Closed walks for free fermions on an infinite decorated chain of four sites per cell

Each site has one fermion mode, and the number of particles is free. H is the sum of h over all shifts of the site numbers by multiples of 4. Enclose the ground-state energy per cell, e₀, for
  (a) h = (−3c₁†c₂ − 3c₁†c₆ − c₂†c₄ − 2c₃†c₄ − 2c₃†c₇ + h.c.)
  (b) h = (−c₁†c₂ − 2c₁†c₆ − 2c₂†c₄ + c₃†c₄ + c₃†c₇ + h.c.)
  (c) h = (−c₁†c₂ − 3c₁†c₆ − 2c₂†c₄ − 2c₃†c₄ − 3c₃†c₇ + h.c.)

Bounds, including intermediate ones, are rounded outwards (lower ones down, upper ones up). Percentages come from the rounded numbers as printed.

(a) Let T be the one-particle matrix, with traces per cell. Filling its negative levels gives e₀ = (tr T − S)/2, with S = tr |T|. S is bounded through the traces of powers of T, which are sums over closed walks. Here tr T = 0. Applied to each site's unit vector, T, T² and T³ give the nonzero amplitudes (with × marking repeats)
  site 1: {−3 ×2}, {3 ×2, 9 ×2, 18}, {−84 ×2, −27 ×2, −6 ×2}
  site 2: {−3 ×2, −1}, {2, 9 ×2, 19}, {−84 ×2, −27 ×2, −23, −9 ×2, −4 ×2}
  site 3: {−2 ×3}, {2, 4 ×4, 12}, {−40 ×2, −26, −8 ×4, −6 ×2, −4 ×2}
  site 4: {−2, −1}, {3 ×2, 4 ×2, 5}, {−26, −23, −9 ×2, −8 ×4}
Their squared norms add up to tr T² = 18 + 19 + 12 + 5 = 54, tr T⁴ = 504 + 527 + 212 + 75 = 1318 and tr T⁶ = 15642 + 16293 + 4236 + 1623 = 37794. By Hölder's inequality, √((tr T²)³/tr T⁴) ≤ S ≤ √(n tr T²) for n sites. That is √(54³/1318) ≤ S ≤ √(4·54), or 10.9303 ≤ S ≤ 14.6970.

By the rows' sums of absolute values, every level has a size x between 0 and 7. Sum over the levels a polynomial that is nonnegative there, and whose only odd power is x:
  (x − 3)²(7 − x)(x + 13) = −x⁴ + 118x² − 600x + 819, so S ≤ (−1318 + 118·54 + 819·4)/600 = 833/60 ≤ 13.8834
  (x² − 8x + 13)²(x² + 16x + 77) = x⁶ − 89x⁴ + 3771x² − 13312x + 13013, so S ≤ (37794 − 89·1318 + 3771·54 + 13013·4)/13312 ≤ 13.2346
Finally, e₀ = −S/2.

Hence −6.6173 ≤ e₀ ≤ −5.4651, a gap of 21% of the upper bound's depth below the spectrum's mean (at 0). A grid of wavevectors gives −6.376 (uncertified).

(b) Here tr T = 0. Applied to each site's unit vector, T, T² and T³ give the nonzero amplitudes
  site 1: {−2, −1}, {2 ×3, 4, 5}, {−20, −13, −4, −2, 2, 4}
  site 2: {−2 ×2, −1}, {−2, 2 ×2, 9}, {−20 ×2, −13, −4 ×3, −2 ×3}
  site 3: {1 ×3}, {−2, 1 ×4, 3}, {−2 ×2, 1 ×4, 2, 4, 5 ×2, 7}
  site 4: {−2, 1}, {1 ×2, 2, 4, 5}, {−20, −4 ×2, 1 ×4, 7}
So tr T² = 5 + 9 + 3 + 5 = 22, tr T⁴ = 53 + 93 + 17 + 47 = 210 and tr T⁶ = 609 + 1029 + 131 + 485 = 2254. By Hölder's inequality, √(22³/210) ≤ S ≤ √(4·22), or 7.1207 ≤ S ≤ 9.3809.

Now x ≤ 5:
  (x − 2)²(5 − x)(x + 9) = −x⁴ + 57x² − 196x + 180, so S ≤ (−210 + 57·22 + 180·4)/196 = 9
  (x² − 5x + 5)²(x² + 10x + 30) = x⁶ − 35x⁴ + 575x² − 1250x + 750, so S ≤ (2254 − 35·210 + 575·22 + 750·4)/1250 = 8.4432
  x(x − 3)²(5 − x)(11x² + 121x + 384) = −11x⁶ + 518x⁴ − 9531x² + 17280x, so S ≥ (11·2254 − 518·210 + 9531·22)/17280 = 982/135 ≥ 7.2740
Finally, e₀ = −S/2.

Hence −4.2216 ≤ e₀ ≤ −3.6370, a gap of 16% of the upper bound's depth below the spectrum's mean (at 0). A grid of wavevectors gives −4.007.

(c) Here tr T = 0. Applied to each site's unit vector, T, T² and T³ give the nonzero amplitudes
  site 1: {−3, −1}, {2, 3 ×2, 6, 10}, {−45, −23, −12, −9, −4, −3}
  site 2: {−3, −2, −1}, {3 ×2, 4, 14}, {−45, −36, −23, −12 ×2, −9, −6 ×2, −3}
  site 3: {−3 ×2, −2}, {4, 6 ×2, 9 ×2, 22}, {−105 ×2, −52, −27 ×2, −18 ×2, −12 ×3, −4}
  site 4: {−2 ×2}, {2, 6 ×3, 8}, {−52, −36, −18 ×2, −12 ×2, −6 ×2}
So tr T² = 10 + 14 + 22 + 8 = 54, tr T⁴ = 158 + 230 + 734 + 176 = 1298 and tr T⁶ = 2804 + 4300 + 27308 + 5008 = 39420. By Hölder's inequality, √(54³/1298) ≤ S ≤ √(4·54), or 11.0142 ≤ S ≤ 14.6970.

Now x ≤ 8:
  (x − 3)²(8 − x)(x + 14) = −x⁴ + 139x² − 726x + 1008, so S ≤ (−1298 + 139·54 + 1008·4)/726 = 5120/363 ≤ 14.1047
  (x² − 8x + 13)²(x² + 16x + 77) = x⁶ − 89x⁴ + 3771x² − 13312x + 13013, so S ≤ (39420 − 89·1298 + 3771·54 + 13013·4)/13312 = 1403/104 ≤ 13.4904
Finally, e₀ = −S/2.

Hence −6.7452 ≤ e₀ ≤ −5.5071, a gap of 22% of the upper bound's depth below the spectrum's mean (at 0). A grid of wavevectors gives −6.406.